He⁺ in an octant of a ball with a Neumann wall: local-energy bounds

In atomic units, H = −½∇² − 2/r acts in the 3D continuum region r < 8, 0 < θ < π/2, 0 < φ < π/2, with ∂ψ/∂r = 0 at r = 8 and ψ = 0 on the flat part of the boundary. Bound E, the lowest level with the angular factor sin²θ cos θ sin 2φ, from both sides. Levels are counted within that sector.

Bounds are rounded outwards (lower ones down, upper ones up). Gaps come from the printed numbers.

The angular factor is an eigenfunction of the angular Laplacian with eigenvalue −12. Put r = 8x and write the radial function as r³ f(x). On 0 < x < 1,
  Hf = [−x f″ − 8f′ − 32f]/(128x).
The boundary condition is f′(1) = −3f(1). If f > 0 inside, E lies between the extremes of the local energy e = Hf/f (Barta). For e to stay finite, f needs f′(0) = −4f(0) (the cusp).

For f = a₀ + a₁x + a₂x² that means 4a₀ + a₁ = 0 and 3a₀ + 4a₁ + 5a₂ = 0, so f = 5 − 20x + 13x². It has a zero between 0 and 1/2, since f(1/2) = −7/4, and gives no bound.

Degree 7 allows:
  f = 37 − 148x + 300x² − 395x³ + 358x⁴ − 217x⁵ + 79x⁶ − 13x⁷,
  f′ = −148 + 600x − 1185x² + 1432x³ − 1085x⁴ + 474x⁵ − 91x⁶,
  f″ = 600 − 2370x + 4296x² − 4340x³ + 2370x⁴ − 546x⁵,
  128x·Hf = −664x + 2250x² − 3112x³ + 1564x⁴ + 782x⁵ − 1254x⁶ + 416x⁷,
  e = (−332 + 1125x − 1556x² + 782x³ + 391x⁴ − 627x⁵ + 208x⁶)/(2368 − 9472x + 19200x² − 25280x³ + 22912x⁴ − 13888x⁵ + 5056x⁶ − 832x⁷).
Expand both polynomials in x^j(1 − x)^(7 − j):
j | numerator | denominator | ratio
0 | −332 | 2368 | −0.1402
1 | −1199 | 7104 | −0.1688
2 | −1778 | 12096 | −0.1470
3 | −1743 | 11520 | −0.1513
4 | −1161 | 7232 | −0.1605
5 | −419 | 2816 | −0.1488
6 | −99 | 640 | −0.1547
7 | −9 | 64 | −0.1406
The denominators are positive, so f has no other zero and e is a weighted mean of the ratios. Rows 1 and 0 prove −0.1688 ≤ E ≤ −0.1402. Subdivision sharpens that to −0.1539 ≤ E ≤ −0.1402, with e least near x = 0.39.

Degree 8 does better:
  f = 76 − 304x + 621x² − 848x³ + 846x⁴ − 622x⁵ + 320x⁶ − 102x⁷ + 15x⁸,
  f′ = −304 + 1242x − 2544x² + 3384x³ − 3110x⁴ + 1920x⁵ − 714x⁶ + 120x⁷,
  f″ = 1242 − 5088x + 10152x² − 12440x³ + 9600x⁴ − 4284x⁵ + 840x⁶,
  128x·Hf = −1450x + 5568x² − 10088x³ + 10248x⁴ − 5056x⁵ − 244x⁶ + 1464x⁷ − 480x⁸,
  e = (−725 + 2784x − 5044x² + 5124x³ − 2528x⁴ − 122x⁵ + 732x⁶ − 240x⁷)/(4864 − 19456x + 39744x² − 54272x³ + 54144x⁴ − 39808x⁵ + 20480x⁶ − 6528x⁷ + 960x⁸).
Expand both polynomials in x^j(1 − x)^(8 − j):
j | numerator | denominator | ratio
0 | −725 | 4864 | −0.14905
1 | −3016 | 19456 | −0.15502
2 | −5856 | 39744 | −0.14734
3 | −7276 | 48000 | −0.15158
4 | −5878 | 38464 | −0.15282
5 | −3034 | 20352 | −0.14908
6 | −1058 | 6976 | −0.15166
7 | −210 | 1408 | −0.14915
8 | −19 | 128 | −0.14844
Rows 1 and 2 prove −0.15502 ≤ E ≤ −0.14734. Subdivision sharpens that to −0.15114 ≤ E ≤ −0.14843, with e least near x = 0.22.

The next level in the sector is Δ ≈ 0.283 higher. Polynomials fitted to flatten e about a numerical solution's energy, checked exactly, give:
degree | lower | upper | gap/Δ | seconds
4 | −0.31 | −0.01 | 1.1 | 0.007
6 | −0.156 | −0.143 | 0.046 | 0.01
8 | −0.15005 | −0.14978 | 9.5e-4 | 0.01
10 | −0.1499183 | −0.1499147 | 1.3e-5 | 0.02
13 | −0.1499165054 | −0.1499165025 | 1.0e-8 | 0.03

At E ≈ −0.14992 the eigenfunction's series begins 1 − 4x + 8.18x² − 11.3x³ + 11.8x⁴ − 9.89x⁵, and f/76 begins 1 − 4x + 8.17x² − 11.2x³ + 11.1x⁴ − 8.18x⁵. The printed f of degree 8 has ⟨r⟩ ≈ 6.466, against 6.461 for the eigenfunction (both uncertified). Its bounds are 0.0096 Δ apart, while its mean energy is only 5.8e-6 Δ above E (from unrounded values).

The sector's lowest level of H + g/r is concave in g, with slope ⟨1/r⟩. Local-energy bounds put it above −0.13382 at g = 0.1, above −0.16614 at g = −0.1 and below −0.14991 at g = 0. The two chords give 0.1609 ≤ ⟨1/r⟩ ≤ 0.1623.